One qubit and two modes with transverse coupling

With Pauli matrices X, Y, Z and untruncated oscillators a and b, in units of a's quantum,
H = 0.5Z + a†a + 0.5b†b + 0.4X(a + a†) + 0.5X(b + b†).
Bound the ground energy E from below, by sums of squares and by constraints on the ground state's moments.

Bounds are rounded outwards (lower ones down, upper ones up). Gaps and percentages come from the printed numbers, unless stated otherwise.

H is real and commutes with Z(−1)^(a†a + b†b). A Ritz state with up to 12 quanta gives E ≤ −0.83366503, which is S ≈ 0.334 below the uncoupled level at −0.500. Dropping the squares A†A with A = 0.4X + a and 0.5A†A with A = X + b leaves −0.66 + 0.5Z, so E ≥ −1.1600, a gap of 0.98 S.

Any other squares A†A may be dropped too, if what remains acts on the qubit alone. Letting A combine a, a†, b, b† and qubit operators of the same symmetry gives −0.9020, closing 79% of that gap. Further terms in A, the best pair first:
Zb and Zb†: −0.8572, 93% closed (in their place, the pair with Za would reach about −0.8837).
Za and Za†: −0.8530, 94% closed.

Pruned and rounded, such a certificate is H = R + Σ Qᵢⱼvᵢ†vⱼ, with Q positive semidefinite and given by its lower triangle:
v = (X, iY, a, b, b†, Za, Za†, Zb, Zb†),
Q = [0.451; −0.271, 0.352; 0.174, −0.03, 0.489; 0.245, −0.091, −0.009, 0.241; 0.068, −0.048, 0.002, 0.016, 0.027; −0.03, 0.179, 0, 0.011, 0.011, 0.496; −0.06, 0.047, 0, −0.021, −0.019, 0, 0.015; −0.01, 0.147, 0.008, 0.021, 0.014, −0.007, −0.004, 0.213; −0.053, 0.04, 0.01, −0.014, −0.021, 0.002, 0.016, −0.016, 0.019].
Expanding reproduces H's terms with oscillators, for example:
Xa: 0.174 + 0.179 + 0.047 = 0.4
Xb: 0.245 + 0.068 + 0.147 + 0.04 = 0.5
a†a: 0.489 + 0.496 + 0.015 = 1
b†b: 0.241 + 0.027 + 0.213 + 0.019 = 0.5
iYa: 0.03 − 0.06 + 0.03 = 0
iYb: 0.01 − 0.053 + 0.091 − 0.048 = 0
ab: 0.002 + 0.002 − 0.004 = 0
b†a: −0.009 − 0.007 + 0.016 = 0
b²: 0.016 − 0.016 = 0
Zab: 0.01 − 0.021 + 0.011 = 0
What remains is R = −0.864, so E ≥ −0.864. This short version closes 91% of the first gap.

Allowing every A that is linear in the oscillators is the same as minimizing ⟨H⟩ over moments of degree 2 with all ⟨A†A⟩ ≥ 0, and gives −0.8530. An eigenstate also has ⟨[H, O]⟩ = 0, which that optimum violates. Of the most violated cases, these four gain most, with shares from unrounded bounds:
[H, Xb] = −0.5 − 0.5Xb + iYb has the mean 0.055. Imposed alone, it closes 21% of what is left.
[H, Xa] = −0.4 − Xa + iYa has the mean 0.025. Imposed alone, it closes 2.0% of what is left.
[H, iYb] = −0.5Z + Xb − 0.5iYb − 0.8(Zab + Za†b) − Zb² − Zb†b has the mean 0.056. Imposed alone, it closes 1.3% of what is left.
[H, iYa] = −0.4Z + Xa − iYa − 0.8(Za² + Za†a) − Zab − Zb†a has the mean 0.023. Imposed alone, it closes under 1% of what is left.
A ground state has ⟨O†[H, O]⟩ ≥ 0 as well, since O cannot lower its energy. The cases that limit the fourth moments are
O = a²: ⟨0.8Xa†²a + 2a†²a²⟩ ≤ 0.
O = ab: ⟨0.5Xa†b†a + 0.4Xa†b†b + 1.5a†b†ab⟩ ≤ 0.
O = b²: ⟨Xb†²b + b†²b²⟩ ≤ 0.

In the table O runs over the products whose commutator fits the degree, and ⟨Oᵢ†[H, Oⱼ]⟩ is a positive matrix.
constraints | moments | lower bound | gap/S | time
degree 2: squares | 17 | −0.8530 | 0.058 | 8 ms
and [H, O] | 17 | −0.8410 | 0.022 | 9 ms
and O†[H, O] | 17 | −0.8410 | 0.022 | 10 ms
degree 4: squares alone | 75 | −0.8530 | 0.058 | 30 ms
and O†[H, O] for O = a², ab, b² | 75 | −0.8352 | 0.0046 | 20 ms
and [H, O] | 75 | −0.83415 | 0.0015 | 20 ms
and O†[H, O] | 75 | −0.83366515 | 3.6e-7 | 80 ms
Squares of degree 4 alone gain nothing, as their quartic terms cannot cancel. The solver's residuals are bounded with the ground state's ‖aᵏψ‖ ≤ 0.4ᵏ and ‖bᵏψ‖ ≤ 1, which follow from taking those powers for O. Maximizing ⟨H⟩ under the last row's constraints gives E ≤ −0.8336645 with no trial state.

With ⟨H⟩ held below the Ritz bound, the sixth row encloses these moments of the equal mixture of ground states:
moment | first row's optimum (uncertified) | proved
⟨Z⟩ | −0.558 | [−0.581, −0.576]
⟨Xa⟩ | −0.322 | [−0.301, −0.299]
⟨Xb⟩ | −0.726 | [−0.652, −0.647]
⟨a²⟩ | 0.129 | [0.1196, 0.1203]
⟨a†a⟩ | 0.113 | [0.0984, 0.0994]
⟨b†b⟩ | 0.595 | [0.488, 0.496]